Anticommutation bounds for Ising bonds with mixed axes in a field on a ring of 8 with third-neighbour bonds

With Pauli matrices X, Y, Z on 8 sites, H is the sum of
−2XᵢXⱼ on i–j = 1–2, 1–4, 2–3, 2–7, 3–6, 5–6, 5–8, 6–7
−3ZᵢZⱼ on i–j = 1–6, 2–5, 3–4, 3–8, 4–7, 7–8
−2YᵢYⱼ on i–j = 1–8, 4–5
−2Zᵢ on every site
Bound its lowest eigenvalue E₀.

Bounds, including those on the stars' eigenvalues, are rounded outwards (lower ones down, upper ones up). Percentages come from the printed bounds.

The 24 terms alone give E₀ ≥ −18×2 − 6×3 = −54. If strings P anticommute in pairs, (Σ cP)² = Σ c². Split H into such groups, and add up their minima:
  −2X₁X₂ − 3Z₁Z₆ − 2Y₁Y₈ ≥ −√17
  −2X₁X₄ − 3Z₄Z₇ − 2Y₄Y₅ ≥ −√17
  −2X₂X₃ − 3Z₃Z₄ ≥ −√13
  −2X₂X₇ − 2Z₂ ≥ −√8
  −2X₃X₆ − 2Z₃ ≥ −√8
  −2X₅X₆ − 3Z₂Z₅ ≥ −√13
  −2X₅X₈ − 3Z₃Z₈ ≥ −√13
  −2X₆X₇ − 3Z₇Z₈ ≥ −√13
  the 6 terms left, one by one, ≥ −12
So E₀ ≥ −2×√17 − 4×√13 − 2×√8 − 6×2 ≥ −40.326.

Halving some terms between two groups does better:
  −X₁X₂ − 3Z₁Z₆ − Y₁Y₈ ≥ −√11
  −X₁X₂ − 2Z₁ ≥ −√5
  −X₁X₄ − 3Z₄Z₇ − Y₄Y₅ ≥ −√11
  −X₁X₄ − 2Z₄ ≥ −√5
  −2X₂X₃ − 3Z₃Z₄ ≥ −√13
  −X₂X₇ − 2Z₂ ≥ −√5
  −X₂X₇ − 2Z₇ ≥ −√5
  −X₃X₆ − 2Z₃ ≥ −√5
  −X₃X₆ − 2Z₆ ≥ −√5
  −X₅X₆ − 3Z₂Z₅ − Y₄Y₅ ≥ −√11
  −X₅X₆ − 2Z₅ ≥ −√5
  −X₅X₈ − 3Z₃Z₈ − Y₁Y₈ ≥ −√11
  −X₅X₈ − 2Z₈ ≥ −√5
  −2X₆X₇ − 3Z₇Z₈ ≥ −√13
So E₀ ≥ −4×√11 − 8×√5 − 2×√13 ≥ −38.367.

Or split H into stars, each with the field on a site and half of each of its bonds. Their lowest eigenvalues are at least −4.154 for {1,5}, −4.61 for {2,6}, −5.386 for {3,7} and −5.197 for {4,8}, so E₀ ≥ −38.694.

From above, take a stabilizer state with Z₁ = Z₂ = Z₃ = Z₄ = Z₅ = Z₆ = Z₇ = Z₈ = +1. Then Z₁Z₆ = Z₁·Z₆ = +1, Z₂Z₅ = Z₂·Z₅ = +1, Z₃Z₄ = Z₃·Z₄ = +1, Z₃Z₈ = Z₃·Z₈ = +1, Z₄Z₇ = Z₄·Z₇ = +1 and Z₇Z₈ = Z₇·Z₈ = +1. The other 10 terms average 0, as each anticommutes with one of these (X₁X₂ with Z₁, X₁X₄ with Z₁, X₂X₃ with Z₂, X₂X₇ with Z₂, X₃X₆ with Z₃, X₅X₆ with Z₅, X₅X₈ with Z₅, X₆X₇ with Z₆, …). So E₀ ≤ −6×3 − 8×2 = −34.

Diagonalization certifies −35.68693 ≤ E₀ ≤ −35.68692. Relative to that upper bound, the groups are 7.5% off, the stars 8.4% and the stabilizer state 4.7%. A moment bound minimizes ⟨H⟩ requiring only ⟨O†O⟩ ≥ 0, for O in the span of 1 and:
  the 24 single Paulis (43 moments after symmetry): E₀ ≥ −40.584, 14% off
  the 24 terms, knowing only which anticommute (Lovász): E₀ ≥ −37.989, 6.5% off
  the terms, with their true products (81 moments): E₀ ≥ −37.176, 4.2% off
  + all strings on a site or bond (413 moments, 0.5 s): E₀ ≥ −35.6895, 0.0072% off
  + products of touching terms (695 moments, 0.8 s): E₀ ≥ −35.6876, 0.0019% off
  + products of any two terms (1543 moments, 11 s): E₀ ≥ −35.6870, <0.001% off

Uncertified means of each type of term:
term | Lovász | last relaxation | a ground state
XX | 0.422 | 0.181 | 0.181
ZZ | 0.895 | 0.934 | 0.934
YY | 0.199 | 0.152 | 0.152
Z | 0.895 | 0.961 | 0.961